Sharing out the kinetic energy in H₇⁶⁺ as a piece of the triangular lattice

Nuclei 1–7, each of charge 1, are fixed in the xy plane at (0,1), (0,3), (1,0), (1,2), (1,4), (2,1) and (2,3), with x in units of 0.6 and y in units of 0.6√3. An electron in ℝ³, at distances r₁, …, r₇ from them, has H = −½Δ − 1/r₁ − … − 1/r₇ in atomic units. How well do fragments of fewer than 7 nuclei bound its ground energy E from below?

Bounds are rounded outwards (lower ones down, upper ones up). Gaps, and the percentages of them closed, come from the printed bounds.

The point group D₂h makes the sites within {1,2,6,7} and {3,5} equivalent. The distances are
site | to 1 | to 2 | to 3 | to 4 | to 5 | to 6 | to 7
1 | 0 | 2.08 | 1.2 | 1.2 | 3.17 | 1.2 | 2.4
3 | 1.2 | 3.17 | 0 | 2.08 | 4.16 | 1.2 | 3.17
4 | 1.2 | 1.2 | 2.08 | 0 | 2.08 | 1.2 | 1.2

If H is an average of Hamiltonians with charges on fewer sites, E is at least the average of their ground energies, since H's ground state is a trial state for each of these fragments. If each fragment's weight is shared among its images under D₂h, it's enough to match the total charges 4 on {1,2,6,7}, 2 on {3,5} and 1 on {4}. Single atoms do best with charge 7 each and the weights 4/7, 2/7 and 1/7, which gives E ≥ −24.5. For more sites, a search with linear programs picks weights, and charges in steps of 0.5. Beyond pairs it skips some sets of sites, favouring the most spread out. Pairs are certified in spheroidal coordinates, larger fragments by Birman–Schwinger.

With nearest-neighbour pairs:
−½Δ − 3.5/r₁ − 3.5/r₃ (sites 1.2 apart) ≥ −9.55, weight 4/7
−½Δ − 3.5/r₁ − 3.5/r₄ (sites 1.2 apart) ≥ −9.55, weight 2/7
−½Δ − 3.5/r₁ − 3.5/r₆ (sites 1.2 apart) ≥ −9.55, weight 1/7
The charges add up: (4/7)(3.5) + (2/7)(3.5) + (1/7)(7) = 4 on {1,2,6,7}; (4/7)(3.5) = 2 on {3,5}; (2/7)(3.5) = 1 on {4}. So E ≥ −(4/7)(9.55) − (2/7)(9.55) − (1/7)(9.55) ≥ −9.55.

With all pairs:
−½Δ − 3.5/r₁ − 3.5/r₅ (sites 3.17 apart) ≥ −7.24, weight 2/7
−½Δ − 3.5/r₁ − 3.5/r₇ (sites 2.4 apart) ≥ −7.61, weight 3/7
−½Δ − 3.5/r₃ − 3.5/r₄ (sites 2.08 apart) ≥ −7.87, weight 2/7
The charges add up: (2/7)(3.5) + (3/7)(7) = 4 on {1,2,6,7}; (2/7)(3.5) + (2/7)(3.5) = 2 on {3,5}; (2/7)(3.5) = 1 on {4}. So E ≥ −(2/7)(7.24) − (3/7)(7.61) − (2/7)(7.87) ≥ −7.58.

With triples:
−½Δ − 2/r₁ − 2/r₃ − 2.5/r₇ (sites 1.2, 2.4, 3.17 apart) ≥ −5.01, weight 34/59
−½Δ − 2.5/r₁ − 2/r₄ − 2.5/r₇ (sites 1.2, 2.4, 1.2 apart) ≥ −6.52, weight 7/59
−½Δ − 3/r₁ − 2.5/r₄ − 3/r₇ ≥ −8.58, weight 8/59
−½Δ − 2.5/r₃ − 2.5/r₄ − 2.5/r₅ (sites 2.08, 4.16, 2.08 apart) ≥ −5.58, weight 10/59
The charges add up: (34/59)(4.5) + (7/59)(5) + (8/59)(6) = 4 on {1,2,6,7}; (34/59)(2) + (10/59)(5) = 2 on {3,5}; (7/59)(2) + (8/59)(2.5) + (10/59)(2.5) = 1 on {4}. So E ≥ −(34/59)(5.01) − (7/59)(6.52) − (8/59)(8.58) − (10/59)(5.58) ≥ −5.77.

With quadruples:
−½Δ − 1.5/r₁ − 1.5/r₂ − 1.5/r₃ − 1.5/r₇ (sites 2.08, 1.2, 2.4, 3.17, 1.2, 3.17 apart) ≥ −3.92, weight 1/7
−½Δ − 2/r₁ − 2/r₂ − 2/r₃ − 2/r₇ ≥ −5.75, weight 4/21
−½Δ − 1/r₁ − 1.5/r₃ − 1.5/r₄ − 2/r₅ (sites 1.2, 1.2, 3.17, 2.08, 4.16, 2.08 apart) ≥ −3.80, weight 1/21
−½Δ − 1.5/r₁ − 2/r₃ − 1.5/r₄ − 2/r₇ (sites 1.2, 1.2, 2.4, 2.08, 3.17, 1.2 apart) ≥ −5.27, weight 13/21
The charges add up: (1/7)(4.5) + (4/21)(6) + (1/21)(1) + (13/21)(3.5) = 4 on {1,2,6,7}; (1/7)(1.5) + (4/21)(2) + (1/21)(3.5) + (13/21)(2) = 2 on {3,5}; (1/21)(1.5) + (13/21)(1.5) = 1 on {4}. So E ≥ −(1/7)(3.92) − (4/21)(5.75) − (1/21)(3.80) − (13/21)(5.27) ≥ −5.10.

All 7 nuclei together, with 15 Sturmian shells each, give −4.6702 ≤ E ≤ −4.6670 in 1.9 s. Gaps are measured from −4.6670.
fragments | site sets tried | lower | gap/(−E) | previous gap closed | added time
atoms | 3 | −24.5 | 425% | – | –
nearest-neighbour pairs | 3 | −9.55 | 105% | 75% | 0.1 s
all pairs | 8 | −7.58 | 62% | 40% | 0.3 s
triples | 7 | −5.77 | 24% | 62% | 6.2 s
quadruples | 6 | −5.10 | 9.3% | 61% | 24 s

By weight, the chosen pairs are 2.53 apart, against 2.00 over all 21 pairs. Searching again without one pair and its equivalents takes −7.58 to −7.96 for {3,4}, −7.69 for {1,7} and −7.60 for {1,5}. The pair bound lets each fragment choose its own state, with these uncertified moments:
state | ⟨−½Δ⟩ | ⟨1/r⟩ at 1,2,6,7 | ⟨1/r⟩ at 3,5 | ⟨1/r⟩ at 4
{1,5}, charges 3.5, 3.5 | 6.11 | 1.91 | 1.91 | –
{1,7}, charges 3.5, 3.5 | 6.00 | 1.94 | – | –
{3,4}, charges 3.5, 3.5 | 5.87 | – | 1.96 | 1.96
all 7 | 1.1 | 0.858 | 0.539 | 1.30
On average they pay 5.99 of kinetic energy for 13.6 of attraction, where the real state pays 1.1 for 5.8.

The nuclei repel by at least 12.59, so the −9.55 from nearest-neighbour pairs, unlike the atoms' bound, puts this geometry above −0.5, the energy of hydrogen and 6 distant bare nuclei.